Five strictly correlated electrons in a row of three model atoms

On a continuous line, the density ρ is a sum of normalized peaks, with weights 0.9 for exp(−1.5|x|), 1.1 for exp(−1.5|x − 5|) and 3 for exp(−2|x − 11|). Pairs at distance d repel with w = 1/(d + 1). V is the least mean repulsion of any plan, a joint distribution of the five positions with density ρ.

Bounds on the repulsion are rounded outwards (lower ones down, upper ones up), but the terms of a sum to the nearest. Gaps come from the printed numbers.

Let N(x) be the mean number to the left of x. For falling, convex w, Seidl's plan is optimal (Colombo, De Pascale and Di Marino): draw t uniformly from (0, 1), and put the electrons where N(x) = t, t + 1, t + 2, t + 3 and t + 4. It keeps the count in every interval as steady as whole numbers allow. Here the electrons' territories meet at x = 3.87, 8.14, 10.80 and 11.20.

To bound its energy, cut t into K equal slices. Since w is convex, a pair's mean repulsion in a slice is at least w at its mean distance (Jensen), and at most the chord of w there, drawn across all distances that the positions' ranges allow (w at the least, if they are unbounded). For K = 5, with the chords from unrounded positions:
t | ranges of the positions | mean positions | repulsion ≥ | ≤
0 to 0.2 | −∞ to −0.54, 3.87 to 4.60, 8.14 to 9.99, 10.80 to 10.89, 11.20 to 11.31 | −1.208, 4.298, 9.520, 10.844, 11.256 | 0.1537 + 0.0853 + 0.0766 + 0.0743 + 0.1607 + 0.1325 + 0.1257 + 0.4303 + 0.3655 + 0.7082 ≥ 2.312 | 2.460
0.2 to 0.4 | −0.54 to −0.08, 4.60 to 4.94, 9.99 to 10.34, 10.89 to 10.97, 11.31 to 11.46 | −0.2835, 4.7812, 10.1861, 10.9280, 11.3828 | 0.1649 + 0.0872 + 0.0819 + 0.0789 + 0.1561 + 0.1399 + 0.1316 + 0.5741 + 0.4552 + 0.6874 ≥ 2.557 | 2.577
0.4 to 0.6 | −0.08 to 0.27, 4.94 to 5.21, 10.34 to 10.54, 10.97 to 11.03, 11.46 to 11.66 | 0.0843, 5.0679, 10.4475, 11.0000, 11.5527 | 0.16712 + 0.08800 + 0.08392 + 0.08020 + 0.15675 + 0.14426 + 0.13360 + 0.64412 + 0.47501 + 0.64404 ≥ 2.617 | 2.633
0.6 to 0.8 | 0.27 to 0.99, 5.21 to 5.67, 10.54 to 10.69, 11.03 to 11.11, 11.66 to 12.01 | 0.568, 5.417, 10.617, 11.072, 11.814 | 0.1710 + 0.0905 + 0.0869 + 0.0817 + 0.1613 + 0.1503 + 0.1352 + 0.6873 + 0.4552 + 0.5741 ≥ 2.593 | 2.615
0.8 to 1 | 0.99 to 3.87, 5.67 to 8.14, 10.69 to 10.80, 11.11 to 11.20, 12.01 to ∞ | 2.433, 6.313, 10.744, 11.156, 12.508 | 0.2049 + 0.1074 + 0.1028 + 0.0903 + 0.1841 + 0.1711 + 0.1390 + 0.7082 + 0.3618 + 0.4252 ≥ 2.494 | 2.890

Averaging over the slices, with the last upper bound standing for V in gap/V:
K | V ≥ | V ≤ | gap/V | time
1 | 2.46 | 4.75 | 91% | 0.01 s
2 | 2.49 | 2.99 | 20% | 0.02 s
5 | 2.5146 | 2.6350 | 4.8% | 0.03 s
20 | 2.5243 | 2.5390 | 0.58% | 0.1 s
100 | 2.52573 | 2.52717 | 0.057% | 0.7 s
500 | 2.525854 | 2.526031 | 0.0070% | 4 s

The dual certificate is the Kantorovich potential u, whose slope at x is the leftward force from the other electrons when one is at x. With u(−∞) = 0, uncertified and from unrounded positions:
x | ρ | N(x) | the others | u′ | u
−2 | 0.034 | 0.022 | 4.0, 8.9, 10.8, 11.2 | 0.04 | 0.38
−1 | 0.15 | 0.100 | 4.3, 9.7, 10.8, 11.3 | 0.04 | 0.42
0 | 0.68 | 0.450 | 5.0, 10.4, 11.0, 11.5 | 0.05 | 0.46
1 | 0.15 | 0.801 | 5.7, 10.7, 11.1, 12.0 | 0.05 | 0.52
2 | 0.043 | 0.884 | 6.0, 10.7, 11.1, 12.3 | 0.07 | 0.58
3 | 0.049 | 0.922 | 6.3, 10.8, 11.2, 12.5 | 0.09 | 0.65
4 | 0.19 | 1.022 | −2.0, 8.9, 10.8, 11.2 | 0.04 | 0.74
5 | 0.83 | 1.450 | 0.0, 10.4, 11.0, 11.5 | 0.03 | 0.77
6 | 0.18 | 1.877 | 1.9, 10.7, 11.1, 12.3 | 0.04 | 0.81
7 | 0.042 | 1.973 | 3.7, 10.8, 11.2, 13.0 | 0.05 | 0.85
8 | 0.017 | 1.998 | 3.9, 10.8, 11.2, 14.2 | 0.11 | 0.92
9 | 0.057 | 2.026 | −1.9, 4.0, 10.8, 11.2 | 0.19 | 1.05
10 | 0.41 | 2.203 | −0.5, 4.6, 10.9, 11.3 | 0.43 | 1.35
11 | 3.0 | 3.500 | 0.1, 5.1, 10.5, 11.5 | −0.03 | 1.83
12 | 0.41 | 4.797 | 1.0, 5.7, 10.7, 11.1 | −0.49 | 1.29
13 | 0.055 | 4.973 | 3.7, 7.0, 10.8, 11.2 | −0.25 | 0.93

Moving the peaks, with their shapes fixed (K = 200):
centres | V ≥ | V ≤
0, 2.5, 5.5 | 3.21327 | 3.21397
0, 3.75, 8.25 | 2.77216 | 2.77276
0, 7.5, 16.5 | 2.26215 | 2.26282
0, 10, 22 | 2.12307 | 2.12384